Casimir bounds for spins 1/2 on a polyhedron of 6 triangles and 1 quadrilateral

All 6 sites have spin s = 1/2. H = Σ J Sᵢ·Sⱼ over 11 bonds:
J = 1 on 1–2, 1–3, 1–4, 2–3, 2–4, 2–6, 3–4, 3–5, 4–5, 4–6, 5–6
Bound E₀, the lowest of its 64 energies, by splitting H into solvable pieces.

Bounds are rounded outwards (lower ones down, upper ones up). Gaps, the slack and its shares come from the printed numbers.

If H is a sum of pieces, E₀ is at least the sum of their lowest eigenvalues. S(A) sums the spins on the sites A, so S(A)² = Σ s(s+1) + 2Σ Sᵢ·Sⱼ. Two such spins of sizes a and b, coupled to c (written a ⊗ b → c), have S(A)·S(B) = [c(c+1) − a(a+1) − b(b+1)]/2. Images are under (2 3)(5 6).

Minimizing each bond, E₀ ≥ −11×(1/2)×(1/2 + 1) = −8.25. That would need S₄·S(1,2,3,5,6) = −5×0.75 = −3.75, below its minimum −1.75.

A star is a site with some of its neighbours. A linear program shares the couplings among stars:
  0.5 S₄·S(1,2,3,5,6) ≥ −0.5×(1/2)×(5/2 + 1) = −0.875
  0.5 S₂·S(1,3,4,6) ≥ −0.5×(1/2)×(2 + 1) = −0.75; likewise S₃·S(1,2,4,5)
  0.5 S₁·S(2,3,4) ≥ −0.5×(1/2)×(3/2 + 1) = −0.625
  0.5 S₅·S(3,4,6) ≥ −0.5×(1/2)×(3/2 + 1) = −0.625; likewise S₆·S(2,4,5)
Pairs in several pieces get their full J: 2×0.5 = 1 on 1–2, 1–4, 2–3, 2–4, 2–6, 4–5, 5–6 (and pairs equivalent by symmetry). So E₀ ≥ −0.875 − 2×0.75 − 0.625 − 2×0.625 = −4.25. No weights do better: ⟨Sᵢ·Sⱼ⟩ = −0.25 on 1–2, 1–3, 2–4, 2–6, 3–4, 3–5, 4–5, 4–6; −0.75 on 1–4, 2–3, 5–6 obeys all such inequalities at this energy. But it makes S(1,2,3,4)² = 3 + 2×(−4×0.25 − 2×0.75) = −2, below its minimum 0.

Adding triangles and tetrahedra:
  0.25 S(1,2,3)² ≥ 0.25×(1/2)×(3/2) = 0.1875
  0.25 S(1,2,4)² ≥ 0.25×(1/2)×(3/2) = 0.1875; likewise S(1,3,4)²
  0.25 S₂·S(3,6) ≥ −0.25×(1/2)×(1 + 1) = −0.25; likewise S₃·S(2,5)
  0.25 S(2,4,6)² ≥ 0.25×(1/2)×(3/2) = 0.1875; likewise S(3,4,5)²
  0.25 S(4,5,6)² ≥ 0.25×(1/2)×(3/2) = 0.1875
  0.25 S₅·S(3,6) ≥ −0.25×(1/2)×(1 + 1) = −0.25; likewise S₆·S(2,5)
Pairs in several pieces get their full J: 2×0.5 = 1 on 1–2, 1–4, 2–4, 4–5; 0.5 + 2×0.25 = 1 on 2–3, 2–6, 5–6 (and pairs equivalent by symmetry). Subtract the squares' s(s+1) terms, 4.5×0.75 = 3.375. So E₀ ≥ 0.1875 + 2×0.1875 − 2×0.25 + 2×0.1875 + 0.1875 − 2×0.25 − 3.375 = −3.25. Bicliques such as S(2,4)·S(1,3,6) gain nothing.

S(A)², S(B)² and S(A)·S(B) commute, so mixed pieces are solvable too, bonded or not:
  (1/18) S(1,2,4)·S(3,5,6) + (1/12) S(1,2,4)² + (5/36) S(3,5,6)² is least at 1/2 ⊗ 1/2 → 0: (1/18)×(−3/4) + (1/12)×(3/4) + (5/36)×(3/4) = 1/8 [2 images]
  (4/9) S₂·S(1,3,4,6) + (1/18) S(1,3,4,6)² is least at 1/2 ⊗ 2 → 3/2: (4/9)×(−3/2) + (1/18)×6 = −1/3 [2 images]
  (2/9) S(4,5)·S(1,3,6) + (5/18) S(4,5)² is least at 1 ⊗ 3/2 → 1/2: (2/9)×(−5/2) + (5/18)×2 = 0 [2 images]
  −(4/9) S₅·S(1,2) + (1/9) S(1,2)² is least at 1/2 ⊗ 1 → 3/2: −(4/9)×(1/2) + (1/9)×2 = 0 [2 images]
Pairs in several pieces get their full J: 4/9 + 2/9 + 1/6 + 1/9 + 1/18 = 1 on 1–2, 2–4; 2×2/9 + 2×1/6 + 2×1/9 = 1 on 1–4; 2/9 + 1/9 + 2×1/18 − 4/9 = 0 on 1–5; 2×4/9 + 2×1/18 = 1 on 2–3; 5/18 + 1/9 + 1/18 − 4/9 = 0 on 2–5; 4/9 + 5/18 + 2/9 + 1/18 = 1 on 2–6; 5/9 + 2/9 + 1/9 + 2×1/18 = 1 on 4–5; 2×5/18 + 2×2/9 = 1 on 5–6 (and pairs equivalent by symmetry). Subtract the squares' s(s+1) terms, (10/3)×(3/4) = 5/2. So E₀ ≥ 2×1/8 − 2×1/3 − 5/2 = −35/12.

Any state's mean energy bounds E₀ from above. A collinear state with 2, 4, 5 down frustrates 1–3, 2–4, 4–5 and gives −8×0.25 + 3×0.25 = −1.25. In a coupled state Sᵢ acts as gᵢS(A) (projection theorem), with g = 1 at first. Joining A to B adds the energy K times the product S(A)·S(B), where K = Σ J gᵢgⱼ over the bonds between them:
  Align S(2,5) to 1: g = 1/2.
  Align S(3,6) to 1: g = 1/2.
  S₁ with S₄, 1/2 ⊗ 1/2 → 0: product (0 − 0.75 − 0.75)/2 = −0.75, K = 1, energy −0.75.
  S(2,5) with S(3,6), 1 ⊗ 1 → 0: product (0 − 2 − 2)/2 = −2, K = 4×1×(1/2)×(1/2) = 1, energy −2.
So E₀ ≤ −0.75 − 2 = −2.75, with S = 0.

method | certified E₀ | relative gap to −2.83870
11 bonds | ≥ −8.2500 | 191%
+ 60 stars | ≥ −4.2500 | 50%
+ 8 triangles and tetrahedra | ≥ −3.2500 | 14%
+ 14 bicliques | ≥ −3.2500 | 14%
8 pieces as above | ≥ −2.9167 | 2.7%
SDP, ⟨O†O⟩ ≥ 0 for O linear in the spins (9 moments, <0.1 s) | ≥ −4.0283 | 42%
SDP, O quadratic (34 moments, <0.1 s) | ≥ −2.83871 | <0.001%
collinear | ≤ −1.2500 | 56%
coupled | ≤ −2.7500 | 3.1%
diagonalization (blocks ≤ 9, <0.1 s) | −2.83871 to −2.83870 | 0

Uncertified ⟨Sᵢ·Sⱼ⟩, averaged over images, in the ground state (coupled state in brackets): −0.108 (0.000) on 1–2, −0.691 (−0.750) on 1–4, −0.394 (−0.500) on 2–3, 0.079 (0.000) on 2–4, −0.542 (−0.500) on 2–6, −0.108 (0.000) on 4–5, −0.394 (−0.500) on 5–6. The last split's slack, −2.8387 + 2.9167 = 0.078, divides among its pieces by how far their means in that state (from unrounded correlations) exceed their minima:
piece | mean | minimum | share with images
−(4/9) S₅·S(1,2) + (1/9) S(1,2)² | 0.0118 | 0 | 30%
(4/9) S₂·S(1,3,4,6) + (1/18) S(1,3,4,6)² | −0.3218 | −1/3 | 30%
(1/18) S(1,2,4)·S(3,5,6) + (1/12) S(1,2,4)² + (5/36) S(3,5,6)² | 0.1348 | 0.125 | 25%
(2/9) S(4,5)·S(1,3,6) + (5/18) S(4,5)² | 0.0059 | 0 | 15%

Diagonalization finds S = 0 for the ground state. It puts other total spins, led by 1, above −2.0591, so at least 0.7796 higher.